Building Bazley's bound for ¹Σg⁺, ³Σu⁺ and ¹Σu⁺ in Be₂⁶⁺ at R = 0.25 bohr

Two electrons move in the continuum around fixed nuclei: Be(1) and Be(2) are a distance R apart, where R = 0.25. In atomic units Ĥ = h₁ + h₂ + 1/r₁₂, with h = −∇²/2 − 4/r_Be(1) − 4/r_Be(2). Energies omit the nuclear repulsion, 16/0.25 = 64. The point group is D∞h, of whose rotations about the z axis only multiples of 45° are used to sort the states. In each of the sectors ¹Σg⁺ (totally symmetric), ³Σu⁺ (transforming like z) and ¹Σu⁺, the levels are E₀ ≤ E₁ ≤ …, with each multiplet counted once. Which configurations carry the lower bound on E₀?

Bounds are rounded outwards (lower ones down, upper ones up). Gaps and percentages come from the printed numbers.

The states of h below −1.7 are counted by the eigenvalues above 1 of its Birman–Schwinger kernel. Expanding that in 1300 Sturmians, with a bound on the rest, shows that eigenvalue number 31 is at most 0.891, so there are only 30: 6×σg + 4×σu + 4×πu + 2×πg + 2×δg + δu + φu. Gaussian orbitals |i⟩ approximate those, and 2×σu + 2×πu + 3×σg + δg + πg more, marked °, allow for correlation. Bounds on their residuals prove h ≥ Σ eᵢ|i⟩⟨i| − 1.7(1 − P), where P projects on all 43. These are the main ones used below, with their radius about the centre of charge and their e:

orbital | √⟨r²⟩ | e
1σg | 0.292 | −23.231
1σu | 0.603 | −9.038
1πu | 0.726 | −7.586
2σg | 0.954 | −6.768
2σu | 1.6 | −3.830
3σg | 1.4 | −3.603
4σg | 2.0 | −3.176
3σu | 2.9 | −2.111
6σg | 3.5 | −1.837
5σu° | 1.7 | −0.581
7σg° | 1.9 | −0.295
3πg° | 1.0 | 0.712
8σg° | 0.97 | 0.889
6πu° | 0.52 | 11.788
9σg° | 0.51 | 14.754
6σu° | 0.44 | 15.025

Without repulsion a configuration has its bare energy, the sum of its e. A state with an electron outside P is only known to lie above −23.231 − 1.7 = −24.931, a ceiling on every bound from these orbitals. Bazley's projection restores part of the repulsion: by Cauchy–Schwarz, 1/r₁₂ is at least the operator that is (Q r₁₂ Q)⁻¹ on a set Q of configurations and 0 elsewhere, so that replacement lowers every level. A bound is set either by an eigenvalue of the matrix inside Q or by something left outside. Q starts from the lowest configuration. Each later step adds the lowest one outside if that holds the bound down, and otherwise the one that gains most at that step. The first few give a certificate: with their bare energies D on a diagonal and a rounded matrix M ≥ Q r₁₂ Q, completing squares in D + M⁻¹ − x leaves as many negative ones as there are eigenvalues below x. That is done with the exact M⁻¹ and shown rounded, without terms under 0.0005, and rounding M and x can leave it a little below the table's row for the same configurations. The conclusions use each table's last row, and not these short certificates.

¹Σg⁺ has 9·10/2 (σg⊗σg) + 6·7/2 (σu⊗σu) + 6·7/2 (πu⊗πu) + 3·4/2 (πg⊗πg) + 3·4/2 (δg⊗δg) + 1·2/2 (δu⊗δu) + 1·2/2 (φu⊗φu) = 101 configurations. From above, 128 correlated Gaussians give −43.0132, which leaves 3.4488 to recover from bare (1σg)².

added to Q | its bare energy | bound set by | E₀ ≥ | recovered
(1σg)² | −23.231 − 23.231 = −46.462 | Q's matrix | −43.783 | 77.7%
1σg 2σg | −23.231 − 6.768 = −29.999 | Q's matrix | −43.704 | 80.0%
1σg 9σg° | −23.231 + 14.754 = −8.477 | Q's matrix | −43.630 | 82.1%
1σg 7σg° | −23.231 − 0.295 = −23.526 | Q's matrix | −43.592 | 83.2%
1σg 4σg | −23.231 − 3.176 = −26.407 | Q's matrix | −43.543 | 84.6%
1σg 6σg | −23.231 − 1.837 = −25.068 | Q's matrix | −43.491 | 86.1%
1πu 6πu° | −7.586 + 11.788 = 4.202 | Q's matrix | −43.475 | 86.6%
all 101 |  | Q's matrix | −43.208 | 94.4%

For the first three, with x = −43.636:

rows of M | rows of M⁻¹, to four decimals | diagonal of D + M⁻¹ − x
0.374  −0.103  −0.060 | 2.8402  0.3519  0.4329 | 0.0142
−0.103  0.921  −0.073 | 0.3519  1.1434  0.2309 | 14.7804
−0.060  −0.073  0.453 | 0.4329  0.2309  2.3020 | 37.4610

The quadratic form is about 37.461(v₃ + 0.012v₁ + 0.006v₂)² + 14.779(v₂ + 0.024v₁)² + 0.0009v₁². Outside Q nothing is below 1σg 3σg at −26.834, so E₀ ≥ −43.636, against the table's −43.630.

³Σu⁺ has 9·6 (σg⊗σu) + 6·3 (πu⊗πg) + 3·1 (δg⊗δu) = 75 configurations. From above, 256 correlated Gaussians give −30.5081, which leaves 1.7609 to recover from bare 1σg 1σu.

added to Q | its bare energy | bound set by | E₀ ≥ | recovered
1σg 1σu | −23.231 − 9.038 = −32.269 | Q's matrix | −30.755 | 86.0%
1σg 2σu | −23.231 − 3.830 = −27.061 | Q's matrix | −30.717 | 88.1%
1σu 2σg | −9.038 − 6.768 = −15.806 | Q's matrix | −30.695 | 89.4%
1σg 5σu° | −23.231 − 0.581 = −23.812 | Q's matrix | −30.676 | 90.5%
1σg 3σu | −23.231 − 2.111 = −25.342 | Q's matrix | −30.650 | 91.9%
1σg 6σu° | −23.231 + 15.025 = −8.206 | Q's matrix | −30.634 | 92.9%
1σu 9σg° | −9.038 + 14.754 = 5.716 | Q's matrix | −30.627 | 93.2%
all 75 |  | Q's matrix | −30.532 | 98.6%

For the first three, with x = −30.698:

rows of M | rows of M⁻¹, to four decimals | diagonal of D + M⁻¹ − x
0.661  −0.167  −0.107 | 1.5798  0.1738  0.1424 | 0.0088
−0.167  1.481  0.045 | 0.1738  0.6952  −0.0112 | 4.3322
−0.107  0.045  1.132 | 0.1424  −0.0112  0.8973 | 15.7893

The quadratic form is about 15.789(v₃ + 0.009v₁ − 0.001v₂)² + 4.332(v₂ + 0.040v₁)² + 0.0006v₁². Outside Q nothing is below 1σg 3σu at −25.342, so E₀ ≥ −30.698, against the table's −30.695.

¹Σu⁺ has 9·6 (σg⊗σu) + 6·3 (πu⊗πg) + 3·1 (δg⊗δu) = 75 configurations. From above, 256 correlated Gaussians give −29.9646, which leaves 2.3044 to recover from bare 1σg 1σu.

added to Q | its bare energy | bound set by | E₀ ≥ | recovered
1σg 1σu | −23.231 − 9.038 = −32.269 | Q's matrix | −30.475 | 77.9%
1σg 2σu | −23.231 − 3.830 = −27.061 | Q's matrix | −30.399 | 81.1%
1σg 5σu° | −23.231 − 0.581 = −23.812 | Q's matrix | −30.345 | 83.5%
1σg 3σu | −23.231 − 2.111 = −25.342 | Q's matrix | −30.279 | 86.4%
1σg 6σu° | −23.231 + 15.025 = −8.206 | Q's matrix | −30.192 | 90.1%
1σu 8σg° | −9.038 + 0.889 = −8.149 | Q's matrix | −30.176 | 90.8%
1πu 3πg° | −7.586 + 0.712 = −6.874 | Q's matrix | −30.164 | 91.3%
all 75 |  | Q's matrix | −30.077 | 95.1%

For the first three, with x = −30.349:

rows of M | rows of M⁻¹, to four decimals | diagonal of D + M⁻¹ − x
0.558  −0.200  −0.118 | 1.9511  0.3076  0.2302 | 0.0311
−0.200  1.469  −0.268 | 0.3076  0.7547  0.1757 | 4.0427
−0.118  −0.268  1.358 | 0.2302  0.1757  0.7911 | 7.3281

The quadratic form is about 7.328(v₃ + 0.031v₁ + 0.024v₂)² + 4.038(v₂ + 0.075v₁)² + 0.0012v₁². Outside Q nothing is below 1σg 3σu at −25.342, so E₀ ≥ −30.349, against the table's −30.345.

Taking out of the full Q every configuration with an orbital of one symmetry lowers the bounds by:

orbitals | ¹Σg⁺ | ³Σu⁺ | ¹Σu⁺
σg | 3.254 (to bare (1σg)²) | 1.737 (to bare 1σg 1σu) | 2.192 (to bare 1σg 1σu)
σu | 0.117 | 1.737 (to bare 1σg 1σu) | 2.192 (to bare 1σg 1σu)
πu | 0.119 | 0.022 | 0.052
πg | 0.005 | 0.022 | 0.052
δg | 0.003 | under 0.001 | under 0.001
δu | under 0.001 | under 0.001 | under 0.001
φu | under 0.001 | unused | unused

The full bounds took 18 s. In the vector that attains each (uncertified), the slack comes from the projected repulsion and from replacing h by e. Those two parts reach from the unrounded bound up to that vector's own true energy, and so need not add up to the gap to the Gaussians' upper bound. That gap is also given relative to the ionization energy (the ion's ground energy, from a separate trial function, less this level's upper bound: −23.228 + 43.013 = 19.785 for ¹Σg⁺, −23.228 + 30.508 = 7.280 for ³Σu⁺, −23.228 + 29.964 = 6.736 for ¹Σu⁺).

sector | leading weights | true − projected repulsion | ⟨h₁ + h₂⟩ − bare | gap
¹Σg⁺ | (1σg)² 0.996, 1σg 2σg 0.0016, 1σg 9σg° 0.00031 | 3.3789 − 3.1810 = 0.1979 | 0.0081 | 0.1948 (0.98%)
³Σu⁺ | 1σg 1σu 0.993, 1σg 2σu 0.0046, 1σg 5σu° 0.00094 | 1.7093 − 1.6896 = 0.0197 | 0.0064 | 0.0239 (0.33%)
¹Σu⁺ | 1σg 1σu 0.978, 1σg 2σu 0.015, 1σg 5σu° 0.0032 | 2.1668 − 2.0508 = 0.1160 | 0.0090 | 0.1124 (1.7%)